Lower bounds from spin-reflection positivity for a C₉H₉ radical with one hexagon in the Hubbard model

The molecule is C₉H₉, with the SMILES [CH2]C(=C)c1ccccc1. Its nine carbons, numbered in that order, have one π orbital each, and the nine bonds are 1–2–3, 4–5–6–7–8–9, 2–4 and 4–9. The Hamiltonian is H = −t Σ hᵢⱼ + U Σ nᵢ↑nᵢ↓, where hᵢⱼ = Σσ (c†ᵢσ cⱼσ + h.c.) hops along a bond. Here t = 1 and U = 3, so energies are in units of t.

E(M) is the lowest energy of this finite lattice model with nine π electrons and Sᶻ = M, that is, with total spin at least M. We certify these energies and the spin gap.

Bounds are rounded outwards (lower ones down, upper ones up), unless marked ≈. Differences and percentages come from the printed numbers, and errors marked < are rounded up.

Atoms 1, 3, 4, 6 and 8 form one sublattice, against four in the other, and we start from half the difference, M = 1/2. Exchange particles and holes for the down spins, with a sign on one sublattice. A state becomes a 126×126 matrix W, indexed by the occupations a of five up electrons and b of five down holes. H acts as L(W) = TW + WT + D∘W, where T is the spinless hopping, ∘ multiplies entries, and D(a, b) = 15 − 3a·b. The cross term is minus a Gram matrix.

Replacing a Hermitian W by |W| can't raise that term and changes no other, so some lowest state has W₀ ⪰ 0 (Lieb). If W ≻ 0 and L(W) ⪰ eW, then E(1/2) tr(W₀W) = tr(W₀L(W)) ≥ e tr(W₀W). This matrix form of Barta's bound needs only 126×126 factorizations for 15,876 amplitudes. The Hückel levels are ±2.194, ±1.590, ±1, ±0.811 and 0. W = 1 has L(W) = 2T, so the lowest five give e ≈ 2×(−5.595) = −11.190. The best determinant found gives −5.30758 and a converged Lanczos vector −6.22862. Errors below are measured from the latter, as shares of the correlation energy between the two, 0.92104.

The matrix exp(−βT) is a projected spin-density-wave state, and multiplying its entries by exp(−gD), a Gutzwiller factor, keeps it positive. With tr W² = 1 and δ = 10⁻⁷ added to the diagonal, the largest e and the Rayleigh quotient bracket E(1/2) (a dash is below −100):

β | g = 0 | g = 0.05 | g = 0.1 | g = 0.2 | g = 0.3
0.3 | [−7.9, −4.2] | [−8.2, −3.8] | [−8.5, −3.5] | [−9.0, −2.8] | [−9.5, −2.1]
0.5 | [−9.0, −5.27] | [−7.09, −5.1] | [−7.5, −4.8] | [−8.1, −4.0] | [−8.7, −3.3]
0.7 | [−32, −5.54] | [−10.5, −5.60] | [−6.81, −5.50] | [−7.5, −4.9] | [−8.1, −4.1]
1.5 | [–, −5.1] | [−41, −5.66] | [−16.1, −5.96] | [−7.5, −6.02] | [−7.6, −5.51]
3 | [–, −4.8] | [−61, −5.45] | [−27, −5.84] | [−18, −6.10] | [−13.7, −5.76]
10 | [–, −4.8] | [–, −5.39] | [–, −5.79] | [–, −6.07] | [–, −5.76]

The best lower bound here, at β = 0.7 and g = 0.1, errs by 63%, and the best upper bound, at β = 3 and g = 0.2, by 14%. The latter state's own lower bound is worse than that of W = 1. Lanczos vectors grown from W = 1 needn't be positive, so δ is tuned for their lower bounds.

steps | least eigenvalue of W | δ | E(1/2) ≥ | error | E(1/2) ≤ | error
4 | −0.03 | 0.1 | −7.54 | 142% | −5.280 | 103%
8 | −0.01 | 0.1 | −7.32 | 118% | −6.107 | 13%
12 | −0.001 | 0.01 | −7.46 | 134% | −6.2233 | 0.58%
16 | −8×10⁻⁴ | 0.003 | −7.70 | 160% | −6.22838 | 0.026%
24 | −2×10⁻⁶ | 10⁻⁴ | −6.261 | 3.5% | −6.22862 | <0.002%

After 64 Lanczos steps, W's eigenvalues begin 0.865, 0.275, 0.217, 0.166 and 0.146. With δ = 10⁻⁹ it proves −6.22863 ≤ E(1/2) ≤ −6.22862, in 0.1 s. Other sectors go the same way.

M | size of W | free electrons | E(M) ≥ | E(M) ≤ | E(M) − E(M − 1)
1/2 | 126 | −11.190 | −6.2287 | −6.2286 | –
3/2 | 84 | −9.568 | −5.3514 | −5.3513 | [0.8772, 0.8774]
5/2 | 36 | −7.568 | −4.1202 | −4.1201 | [1.2311, 1.2313]
7/2 | 9 | −4.388 | −2.3751 | −2.3750 | [1.7450, 1.7452]
9/2 | 1 | 0.000 | 0.0000 | 0.0000 | [2.3750, 2.3751]

So the ground state is a doublet, and the lowest state of higher spin is 0.8772 to 0.8774 above it, against 1.622 for free electrons.